Three qubits on a triangle with Heisenberg exchange, and two modes with bond and transverse coupling

With Pauli matrices X, Y, Z and untruncated oscillators a and b, in units of a's quantum,
H = 0.5(Z₁ + Z₂ + Z₃) + 0.25(X₁X₂ + Y₁Y₂ + Z₁Z₂ + X₁X₃ + Y₁Y₃ + Z₁Z₃ + X₂X₃ + Y₂Y₃ + Z₂Z₃) + a†a + 2b†b + 0.25(X₁X₂ + Y₁Y₂ + Z₁Z₂ − X₂X₃ − Y₂Y₃ − Z₂Z₃)(a + a†) + 0.3(X₁ − X₂ + X₃)(b + b†).
Bound the ground energy E from below, by sums of squares and by constraints on the ground state's moments.

Bounds are rounded outwards (lower ones down, upper ones up). Gaps and percentages come from the printed numbers, unless stated otherwise.

H is real and commutes with Z₁Z₂Z₃(−1)^(b†b) and the relabelling (3 → 1, 1 → 3, a → −a). A Ritz state with up to 10 quanta gives E ≤ −2.097902, which is S ≈ 0.848 below the uncoupled level at −1.250. Dropping the squares A†A with A = 0.25(X₁X₂ + Y₁Y₂ + Z₁Z₂ − X₂X₃ − Y₂Y₃ − Z₂Z₃) + a and 2A†A with A = 0.15(X₁ − X₂ + X₃) + b leaves −0.51 + 0.5(Z₁ + Z₂ + Z₃) + 0.465(X₁X₂ + X₂X₃) + 0.375(Y₁Y₂ + Z₁Z₂ + Y₁Y₃ + Z₁Z₃ + Y₂Y₃ + Z₂Z₃) + 0.285X₁X₃, so E ≥ −2.2930, a gap of 0.23 S.

Any other squares A†A may be dropped too, if what remains acts on the qubits alone. Letting A combine a, a†, b, b† and qubit operators of the same symmetry gives −2.1553, closing 71% of that gap. Further terms in A, the best pair first, with the runners-up in brackets:
X₁X₃a and X₁X₃a†: −2.1426, 77% closed (in their place, the pair with X₁Z₂X₃a would reach about −2.1429 and that with Z₁Z₃a −2.1434).
Y₁Z₂Y₃b and Y₁Z₂Y₃b†: −2.1333, 82% closed (in their place, the pair with Y₁Y₃b would reach about −2.1336 and that with Z₂b −2.1343).
(X₁Z₂a − Z₂X₃a) and (X₁Z₂a† − Z₂X₃a†): −2.1266, 85% closed (in their place, the pair with (i(Y₁Z₃a − Z₁Y₃a)) would reach about −2.1266 and that with (X₁a − X₃a) −2.1268).
(i(Y₁Z₂Z₃a − Z₁Z₂Y₃a)) and (i(Y₁Z₂Z₃a† − Z₁Z₂Y₃a†)): −2.1189, 89% closed (in their place, the pair with (X₁a − X₃a) would reach about −2.1203 and that with Y₁Y₃b −2.1227).
Y₁Y₃b and Y₁Y₃b†: −2.1128, 92% closed (in their place, the pair with Z₂b would reach about −2.1132 and that with Z₁Z₃b −2.1134).

Pruned and rounded, such a certificate is H = R + Σ Qᵢⱼvᵢ†vⱼ, with Q positive semidefinite and given by its lower triangle:
v = (X₁X₂ − X₂X₃, Y₁Y₂ − Y₂Y₃, Z₁Z₂ − Z₂Z₃, i(X₁Y₂Z₃ − Z₁Y₂X₃), a, X₁X₃a, X₁X₃a†),
Q = [0.067; 0.054, 0.055; 0.049, 0.057, 0.081; 0.009, 0.001, −0.018, 0.019; 0.227, 0.218, 0.25, −0.014, 0.937; −0.012, −0.012, 0.012, −0.023, 0, 0.047; −0.011, 0.002, 0.012, −0.009, 0, 0, 0.016].
v = (X₁ + X₃, X₂, iY₁Y₂Y₃, i(Y₁Z₂Z₃ + Z₁Z₂Y₃), b, b†, Y₁Z₂Y₃b, Y₁Z₂Y₃b†),
Q = [0.104; 0.05, 0.156; 0.072, 0.139, 0.156; 0.029, −0.072, −0.05, 0.104; 0.124, −0.135, −0.013, 0.039, 0.977; 0.026, −0.015, −0.013, 0.039, 0, 0.023; −0.039, −0.013, −0.135, −0.124, 0.019, 0, 0.977; −0.039, −0.013, −0.015, −0.026, 0, −0.019, 0, 0.023].
Expanding reproduces H's terms with oscillators, for example:
X₁b: 0.124 + 0.026 + 0.124 + 0.026 = 0.3
X₂b: −0.135 − 0.015 − 0.135 − 0.015 = −0.3
X₁X₂a: 0.227 + 0.012 + 0.011 = 0.25
Y₁Y₂a: 0.218 + 0.023 + 0.009 = 0.25
Z₁Z₂a: 0.25
a†a: 0.937 + 0.047 + 0.016 = 1
b†b: 0.977 + 0.023 + 0.977 + 0.023 = 2
iX₁Y₂Z₃a: −0.012 − 0.002 + 0.014 = 0
iX₁Z₂Y₃a: −0.012 + 0.012 = 0
iY₁Y₂Y₃b: 0.013 − 0.013 + 0.013 − 0.013 = 0
What remains is R = −1.234 + 0.5(Z₁ + Z₂ + Z₃) + 0.128(X₁X₂ + X₂X₃) + 0.348(Y₁Y₂ + Y₂Y₃) + 0.376(Z₁Z₂ + Z₂Z₃) − 0.036X₁X₃ + 0.398Y₁Y₃ + 0.408Z₁Z₃ + 0.288(Y₁Y₂Z₃ + Z₁Y₂Y₃) + 0.2Y₁Z₂Y₃ + 0.116Z₁Z₂Z₃, whose lowest eigenvalue gives E ≥ −2.188. This short version closes 54% of the first gap.

Allowing every A that is linear in the oscillators is the same as minimizing ⟨H⟩ over moments of degree 2 with all ⟨A†A⟩ ≥ 0, and gives −2.1004. An eigenstate also has ⟨[H, O]⟩ = 0, which that optimum violates. Of the most violated cases, these four gain most, with shares from unrounded bounds:
[H, X₁X₂X₃b] = −0.3(X₁X₂ − X₁X₃ + X₂X₃) − 2X₁X₂X₃b + i(X₁X₂Y₃b + X₁Y₂X₃b + Y₁X₂X₃b) has the mean −0.011. Imposed alone, it closes 1.5% of what is left.
[H, X₁X₂Z₃a] = −0.25Z₃ − 0.25i(X₁Y₂ − X₁Y₃) + 0.25(X₁Z₂X₃ + Y₁Y₂Z₃ + Z₁Z₂Z₃) + 0.5i(X₁Y₂a + Y₁X₂a − X₁Y₃a − X₂Y₃a) − X₁X₂Z₃a + i(X₁Y₂Z₃a + Y₁X₂Z₃a) − 0.5i(X₁Y₂a² + X₁Y₂a†a − X₁Y₃a² − X₁Y₃a†a) − 0.6i(X₁X₂Y₃ab + X₁X₂Y₃b†a) has the mean 0.0051. Imposed alone, it closes under 1% of what is left.
[H, X₁b] = −0.3 + 0.3(X₁X₂ − X₁X₃) − 2X₁b + iY₁b + 0.5i(Y₁Z₂b − Z₁Y₂b + Y₁Z₃b − Z₁Y₃b) + 0.5i(Y₁Z₂ab + Y₁Z₂a†b − Z₁Y₂ab − Z₁Y₂a†b) has the mean 0.0051. Imposed alone, it closes under 1% of what is left.
[H, Z₁X₂Z₃b] = 0.3Z₁Z₃ − 0.3i(Y₁X₂Z₃ + Z₁X₂Y₃) + 0.5i(Z₁Y₂b − Y₁Z₃b − Z₁Y₃b + Y₂Z₃b) − 2Z₁X₂Z₃b + iZ₁Y₂Z₃b − 0.5i(Z₁Y₂ab + Z₁Y₂a†b + Y₁Z₃ab + Y₁Z₃a†b − Z₁Y₃ab − Z₁Y₃a†b − Y₂Z₃ab − Y₂Z₃a†b) − 0.6i(Y₁X₂Z₃b² + Y₁X₂Z₃b†b + Z₁X₂Y₃b² + Z₁X₂Y₃b†b) has the mean −0.0073. Imposed alone, it closes under 1% of what is left.
A ground state has ⟨O†[H, O]⟩ ≥ 0 as well, since O cannot lower its energy. The cases that limit the fourth moments are
O = a²: ⟨0.5(X₁X₂a†²a + Y₁Y₂a†²a + Z₁Z₂a†²a − X₂X₃a†²a − Y₂Y₃a†²a − Z₂Z₃a†²a) + 2a†²a²⟩ ≤ 0.
O = ab: ⟨0.3(X₁a†b†a − X₂a†b†a + X₃a†b†a) + 0.25(X₁X₂a†b†b + Y₁Y₂a†b†b + Z₁Z₂a†b†b − X₂X₃a†b†b − Y₂Y₃a†b†b − Z₂Z₃a†b†b) + 3a†b†ab⟩ ≤ 0.
O = b²: ⟨0.6(X₁b†²b − X₂b†²b + X₃b†²b) + 4b†²b²⟩ ≤ 0.

In the table O runs over the products whose commutator fits the degree, and ⟨Oᵢ†[H, Oⱼ]⟩ is a positive matrix. A row keeps the bound from a subset of its constraints if that came out higher.
constraints | moments | lower bound | gap/S | time
degree 2: squares | 137 | −2.1004 | 0.0029 | 60 ms
and [H, O] | 137 | −2.0998 | 0.0022 | 60 ms
and O†[H, O] | 137 | −2.0997 | 0.0021 | 0.3 s
degree 4: squares alone | 595 | −2.1004 | 0.0029 | 2 s
and O†[H, O] for O = a², ab, b² | 595 | −2.09812 | 2.6e-4 | 1 s
and [H, O] | 595 | −2.097964 | 7.3e-5 | 2 s
and O†[H, O] | 595 | −2.097964* | 7.3e-5 | 30 s
*Proved, but the solver was too inaccurate to tell whether these constraints give more.
Squares of degree 4 alone gain nothing, as their quartic terms cannot cancel. The solver's residuals are bounded with the ground state's ‖aᵏψ‖ ≤ 1.5ᵏ and ‖bᵏψ‖ ≤ 0.45ᵏ, which follow from taking those powers for O.

With ⟨H⟩ held below the Ritz bound, the sixth row encloses these moments of the equal mixture of ground states:
moment | first row's optimum (uncertified) | proved
⟨Z₁⟩ | −0.431 | [−0.4178, −0.4168]
⟨Z₂⟩ | −0.137 | [−0.167, −0.164]
⟨X₁X₂⟩ | −0.475 | [−0.462, −0.460]
⟨Y₁Y₂⟩ | −0.424 | [−0.4102, −0.4092]
⟨Z₁Z₂⟩ | −0.412 | [−0.3976, −0.3967]
⟨X₁X₃⟩ | −0.047 | [−0.078, −0.074]
⟨Y₁Y₃⟩ | −0.114 | [−0.142, −0.139]
⟨Z₁Z₃⟩ | −0.121 | [−0.150, −0.147]
⟨X₁b⟩ | −0.117 | [−0.1139, −0.1134]